Quantum free energy of scalar vibrations on the simple cubic lattice at T = 1/10

The infinite simple cubic lattice has a site at each integer (r₁,r₂,r₃). Bonds join sites that differ by (1,0,0), (0,1,0) or (0,0,1). Each site has one displacement u, with mass 1 and a pinning energy (1/2)u². Bonds have energy ½κ(u − u′)², with κ = 1 on every bond. With ħ and Boltzmann's constant 1, bound W, the excess of the quantum over the classical free energy per mode.

Bounds are rounded outwards (lower ones down, upper ones up), and the gaps between them come from the printed numbers.

W is the mean of g = T ln(sinh y/y), y = 5√x, over the eigenvalues x = ω² of D, the matrix of force constants. As a sum of T ln(1 + x/ν²) over Matsubara frequencies ν, g(x) has derivatives of alternating sign. The largest absolute row sum of D is 13, so x ≤ 13, and pinning gives x ≥ 1.

Summing the squares in a row of Dᵏ gives the diagonal of D²ᵏ.
D²: 7² + 6×1² = 55; D⁴: 55² + 6×14² + 12×2² + 6×1² = 4255; D⁶: 469² + 6×162² + 12×42² + 6×21² + 8×6² + 24×3² + 6×1² = 401749; D⁸: 4255² + 6×1792² + 12×636² + 6×322² + 8×168² + 24×84² + 6×28² + 24×12² + 12×6² + 24×4² + 6×1² = 43252783.

For k = 0, 1, …, the moments mₖ = ⟨xᵏ⟩ begin 1, 7, 55, 469, 4255, 40537, 401749, 4112815. The means of (13 − x)xᵏ begin 6, 36, 246, 1842, 14778, 125232. Those of (x − 1)xᵏ begin 6, 48, 414, 3786, 36282, 361212, and with both factors 30, 210, 1596, 12936.

A Gauss, Radau or Lobatto rule replaces the spectrum by a few weighted nodes with the same moments up to order K, fixing none, one or both ends of x's range as nodes. The others are the roots of a polynomial that is orthogonal under the weight which vanishes at those ends. The rule integrates a Hermite interpolant of g, whose remainder has one sign, so rules with a node at 1 give lower bounds and the others upper bounds.
K = 1: Lobatto gives (1/2) g(1) + (1/2) g(13) ≈ 0.135 + 0.722, so W ≥ 0.857.
   Gauss gives g(7), so W ≤ 0.996.
K = 2: Radau gives (1/7) g(1) + (6/7) g(8) ≈ 0.0385 + 0.9257, so W ≥ 0.964.
   Radau gives (6/7) g(6) + (1/7) g(13) ≈ 0.776 + 0.206, so W ≤ 0.982.
K = 3: Lobatto gives (1/12) g(1) + (5/6) g(7) + (1/12) g(13) ≈ 0.02248 + 0.82943 + 0.12036, so W ≥ 0.9722.
   Gauss, from the roots of x² − 14x + 43, gives 0.5000 g(7 − √6) + 0.5000 g(7 + √6) ≈ 0.38029 + 0.59722, so W ≤ 0.9776.
K = 4: Radau, from the roots of 5x² − 79x + 287, gives (3/71) g(1) + 0.61479 g((79 − √501)/10) + 0.34296 g((79 + √501)/10) ≈ 0.01140 + 0.53657 + 0.42731, so W ≥ 0.9752.
   Radau, from the roots of 5x² − 61x + 161, gives 0.34296 g((61 − √501)/10) + 0.61479 g((61 + √501)/10) + (3/71) g(13) ≈ 0.23484 + 0.68088 + 0.06103, so W ≤ 0.9768.
K = 5: Lobatto, from the roots of 5x² − 70x + 224, gives (3/106) g(1) + 0.4716981 g((35 − √105)/5) + 0.4716981 g((35 + √105)/5) + (3/106) g(13) ≈ 0.0076341 + 0.3784265 + 0.5489230 + 0.0408756, so W ≥ 0.97585.
   Gauss, from the roots of x³ − 21x² + 132x − 238, gives 0.2000 g(7 − √15) + (3/5) g(7) + 0.2000 g(7 + √15) ≈ 0.119381 + 0.597193 + 0.259828, so W ≤ 0.97641.
K = 6: Radau, from the roots of 189x³ − 4394x² + 31663x − 69377, gives 0.01825 g(1) + 0.315354 g(4.17914) + 0.529903 g(7.78064) + 0.136493 g(11.2889) ≈ 0.004923 + 0.227176 + 0.562677 + 0.181331, so W ≥ 0.97610.
   Radau, from the roots of 189x³ − 3544x² + 19763x − 31297, gives 0.1365 g(2.711) + 0.52990 g(6.2194) + 0.315354 g(9.82086) + 0.01825 g(13) ≈ 0.07414 + 0.49031 + 0.38550 + 0.02636, so W ≤ 0.97631.

Gaps are relative to the last row's midpoint, W ≈ 0.976, and some odd K are skipped.
K | W ≥ | W ≤ | gap/W
6 | 0.97610 | 0.97631 | 0.022%
7 | 0.976176 | 0.976259 | 0.0085%
8 | 0.976211 | 0.976244 | 0.0034%
10 | 0.9762275 | 0.9762337 | 0.00064%
12 | 0.9762304 | 0.9762318 | 0.00014%
13 | 0.97623086 | 0.97623144 | 5.9×10⁻⁵%
These rules and 16 exact moments took 0.07 s. The Wigner–Kirkwood series begins 35/12 − 1375/72 + 41875/162 − 13296875/3024 ≈ −4155, with growing terms. At K = 8, knowing only x ≤ 26 gives W ≤ 0.976253, and having no ceiling W ≤ 0.976259, which multiply the gap by 1.3 and 1.5. A floor of 0 in place of 1 gives W ≥ 0.976144, which multiplies it by 3.0.

The derivatives of √x and ln x alternate too, so the K = 13 rules put the zero-point energy per mode at 1.3000327 ≤ ⟨ω⟩/2 ≤ 1.3000343. Applied to T ln(2 sinh y), which includes the classical T ln(ω/T), they give the whole free energy per mode, 1.3000327 ≤ f ≤ 1.3000343.